Three bosons in a triple well, in one dimension

Three bosons (ħ = m = 1) move in the continuum on the whole line, in the potential v(x) = −5 exp(−(x + 2.25)²/0.5625) − 5 exp(−(x + 0.25)²/0.5625) − 5 exp(−(x − 2.25)²/0.5625). They have the Gaussian repulsion w(r) = 0.5 exp(−r²). E is the lowest level, and E′ the second level.

Bounds, including those on v, orbital energies and Onsager's cost, are rounded outwards (lower ones down, upper ones up). Tabulated gaps come from the printed numbers.

Cutting the line at ±6 with Neumann conditions can only lower E, and v ≥ −0.001 outside. With one, two or three particles out there, their repulsion dropped and the rest bounded as below, the energy is at least −6.723 − 0.001 = −6.724, −3.439 − 2 × 0.001 = −3.441 or −3 × 0.001 = −0.003. So a lower bound for |x| < 6 holds on the whole line, up to −6.724.

Inside the cuts, orbitals 1 to 3 have energies of at least −3.439, −3.239, −3.112. Dropping w gives E ≥ −3 × 3.439 = −10.317.

Onsager: w is positive definite, so the three particles with countercharges 1, 1 and 0.6 at −2.25, −0.25 and 2.25 have energy ≥ 0, self-terms included. In place of their repulsion, v gains w(|x + 2.25|) + w(|x + 0.25|) + 0.6w(|x − 2.25|), at a cost of ½(3 + 1² + 1² + 0.6²)w(0) + w(2) + 0.6w(2.5) + 0.6w(4.5) ≤ 1.350. The new levels inside the cuts give E ≥ −3 × 3.008 − 1.350 = −10.374, worse than dropping w.

A preliminary trial state gives E ≤ −9.93. Bazley's inequality w ≥ P[P(w + c)⁻¹P]⁻¹P − c holds for any projection P and shift c > 0. If P keeps the orbital products with energy under the cutoff −9.93 + 3c, all others stay at or above −9.93, and a finite matrix gives the bound. Projected singly, the pairs in the orbitals (1,1,1), even or odd under exchange, would trade means for harmonic means:
pair | number | ⟨w⟩ | 1/⟨1/(w + 0.15)⟩ − 0.15
(1,1) even | 3 | 0.210 | 0.113
First order is about −10.317 + 3 × 0.210 ≈ −9.687. The cutoff −9.48 keeps eight states and gives −9.986. The best trial state's main configurations in the first eight orbitals have these uncertified weights.
orbitals | energy | in that matrix's lowest state | in the best trial state
(1,1,2) | −2 × 3.439 − 3.239 = −10.117 | 0.7701 | 0.6952
(1,1,1) | −3 × 3.439 = −10.317 | 0.1545 | 0.1848
(1,1,3) | −2 × 3.439 − 3.112 = −9.990 | 0.0489 | 0.0452
(2,3,3) | −3.239 − 2 × 3.112 = −9.463 | left out | 0.0275
(1,2,2) | −3.439 − 2 × 3.239 = −9.917 | 0.0186 | 0.0166
(2,2,3) | −2 × 3.239 − 3.112 = −9.590 | 0.0043 | 0.0161
(3,3,3) | −3 × 3.112 = −9.336 | left out | 0.0062
all others | – | 0.0036 | 0.0084

Rayleigh–Ritz with walls at ±6 gives upper bounds, and gaps are relative to w's effect, 0.378.
c | cutoff | Neumann states | lower | upper | gap | time
0.15 | −9.48 | 8 | −9.986 | −9.910 | 20% | 20 ms
1 | −6.93 | 20 | −9.9424 | −9.9384 | 1.1% | 30 ms
2 | −3.93 | 76 | −9.93971 | −9.93920 | 0.13% | 30 ms
3 | −0.93 | 195 | −9.93941 | −9.93930 | 0.029% | 50 ms
7 | 11.07 | 1122 | −9.9393393 | −9.9393355 | 0.0010% | 0.55 s
With fewer states, Neumann cuts at ±3 give −10.640 inside and −9.082 outside, and walls there give −9.422. Neumann cuts at ±4 give −9.946 inside and −6.748 outside, and walls there give −9.933. Altogether −9.9393393 ≤ E ≤ −9.9393355. Even without w, the enclosures of the orbital energies would leave a gap of 2.2×10⁻⁶.

The same method encloses the other states.
state | bound without w (inside the cuts) | main orbitals and weight | lower | upper | minus E
second level | −10.117 | (1,1,1), 73% | −9.7312340 | −9.7312278 | [0.2081015, 0.2081115]
third level | −9.990 | (1,2,2), 94% | −9.5288108 | −9.5288038 | [0.4105247, 0.4105355]

Other repulsions give:
w | E | E′ − E
0.05 exp(−r²) | [−10.25302, −10.25301] | [0.16737, 0.16739]
0.125 exp(−r²) | [−10.16826, −10.16825] | [0.12421, 0.12424]
0.25 exp(−r²) | [−10.05509, −10.05507] | [0.09206, 0.09210]
0.75 exp(−r²) | [−9.86814, −9.86811] | [0.37749, 0.37759]